An interlayer exciton in a magnetic field

The carriers' planes are d = 1 apart, so v = 1/√(r² + 1). In excitonic units the relative motion in the continuum plane has H = −½∇² + V, with V = −v + 0.0078125r² for equal masses and zero pseudomomentum in a field B = 0.25. Enclose E, the lowest level with angular momentum m = 3.

Bounds are rounded outwards (lower ones down, upper ones up), and coefficients so as to lower each tangent and raise the parabola. Gaps and percentages come from the printed numbers.

On radial functions, with measure r dr, H = −½(d²/dr² + (1/r)d/dr) + 4.5/r² + V. Near 0, v ≈ 1 − 0.5r², and far out v ≈ 1/r − 0.5/r³. Since V ≥ −1/r, the Coulomb level with no nodes, n = 7/2, gives E ≥ −1²/(2·3.5²) = −2/49. V is convex in 1/r, so it lies above its tangent at r = 4.7, 0.5087 − 2.558/r. Hence E ≥ 0.5087 − 2.558²/(2·3.5²) ≥ 0.2416. V is concave in r², so it lies below the parabola −0.2799 + 0.01118r² that touches at r = 5.2. Its frequency is ω = √0.02236, so E ≤ −0.2799 + 4ω ≤ 0.3183.

The positive function ψ = r³ (r + 39)^(202.8) exp(−5.37r) has
  Hψ/ψ = V − 14.41845 + 0.595/r + 1107.236/(r + 39) − 20462.52/(r + 39)².
Interval arithmetic shows that this exceeds 0.293 everywhere, so by Barta's theorem E does too.
Some values, each from the unrounded v:
r | r·v | V | tangent | parabola | Hψ/ψ
0.1 | 0.0995 | −0.995 | −25.1 | −0.280 | 5.47
0.5 | 0.447 | −0.892 | −4.61 | −0.277 | 0.795
1 | 0.707 | −0.699 | −2.05 | −0.269 | 0.369
2 | 0.894 | −0.416 | −0.770 | −0.235 | 0.296
4 | 0.970 | −0.118 | −0.131 | −0.101 | 0.296
5 | 0.981 | −8.04e-4 | −0.00290 | −4.00e-4 | 0.295
7 | 0.990 | 0.241 | 0.143 | 0.268 | 0.308
10 | 0.995 | 0.682 | 0.253 | 0.838 | 0.397
20 | 0.999 | 3.08 | 0.381 | 4.19 | 1.57

Temple's E ≥ ⟨H⟩ − variance/(ρ − ⟨H⟩) needs a floor ρ under all but one level of m = 3. The tangent at r = 5.5, with n = 9/2, gives 0.7032 − 3.552²/(2·4.5²) ≥ 0.3916. Counting nodes in a staircase below V gives ρ = 0.554. The trial φ = r³ (1 + 0.96r)exp(−0.96r) has Hφ = r³ (3.6864 − 0.442368r)exp(−0.96r) + Vφ, so ⟨H⟩ ≈ 0.30720 − 0.21585 + 0.21758 = 0.30893, the first term being kinetic, with variance 0.00630. Subtracting 0.00630/0.245 gives E ≥ 0.283.

Lehmann's and Ritz's bounds from r³ (1 + αr)exp(−αr), with a geometric sequence of α chosen afresh in each row. The moments (uncertified) are Ritz's, and the variance is that of the mixture with the highest Temple bound. Gaps are relative to the last ⟨v⟩.
functions | first α | ratio | ⟨r⟩ | ⟨v⟩ | variance | lower | upper | gap/⟨v⟩ | seconds, given the α
1 | 0.96 | – | 5.02 | 0.216 | 0.0063 | 0.283 | 0.309 | 0.12 | 0.006
2 | 1 | 1.5 | 5.10 | 0.209 | 0.0030 | 0.292 | 0.304 | 0.057 | 0.009
3 | 1.2 | 1.2 | 4.97 | 0.212 | 8.8e-4 | 0.2965 | 0.2996 | 0.015 | 0.01
5 | 1 | 1.2 | 4.95 | 0.213 | 2.2e-4 | 0.29821 | 0.29868 | 0.0022 | 0.01
8 | 0.5 | 1.2 | 4.95 | 0.212 | 1.9e-5 | 0.298534 | 0.298597 | 3.0e-4 | 0.02
12 | 0.7 | 1.2 | 4.95 | 0.212 | 1.1e-6 | 0.2985857 | 0.2985894 | 1.7e-5 | 0.02
17 | 0.4 | 1.2 | 4.95 | 0.212 | 9.2e-8 | 0.29858858 | 0.29858893 | 1.7e-6 | 0.03

So 0.29858858 ≤ E ≤ 0.29858893. Half of the variance comes from r < 5.2 with one function, and from r < 9.0 with 17. Relative to ⟨v⟩, the earlier lower bounds fall short of the best upper one by 160% (Coulomb), 27% (tangent) and 2.6% (Barta).

Varying B:
B | tangent | parabola | lower | upper
0.0875 | 0.0299 | 0.0624 | 0.04785 | 0.04786
0.175 | 0.1391 | 0.1958 | 0.17796 | 0.17797
0.25 | 0.2416 | 0.3183 | 0.29858 | 0.29859
0.35 | 0.3846 | 0.4882 | 0.46634 | 0.46636
0.7 | 0.914 | 1.1102 | 1.08461 | 1.08464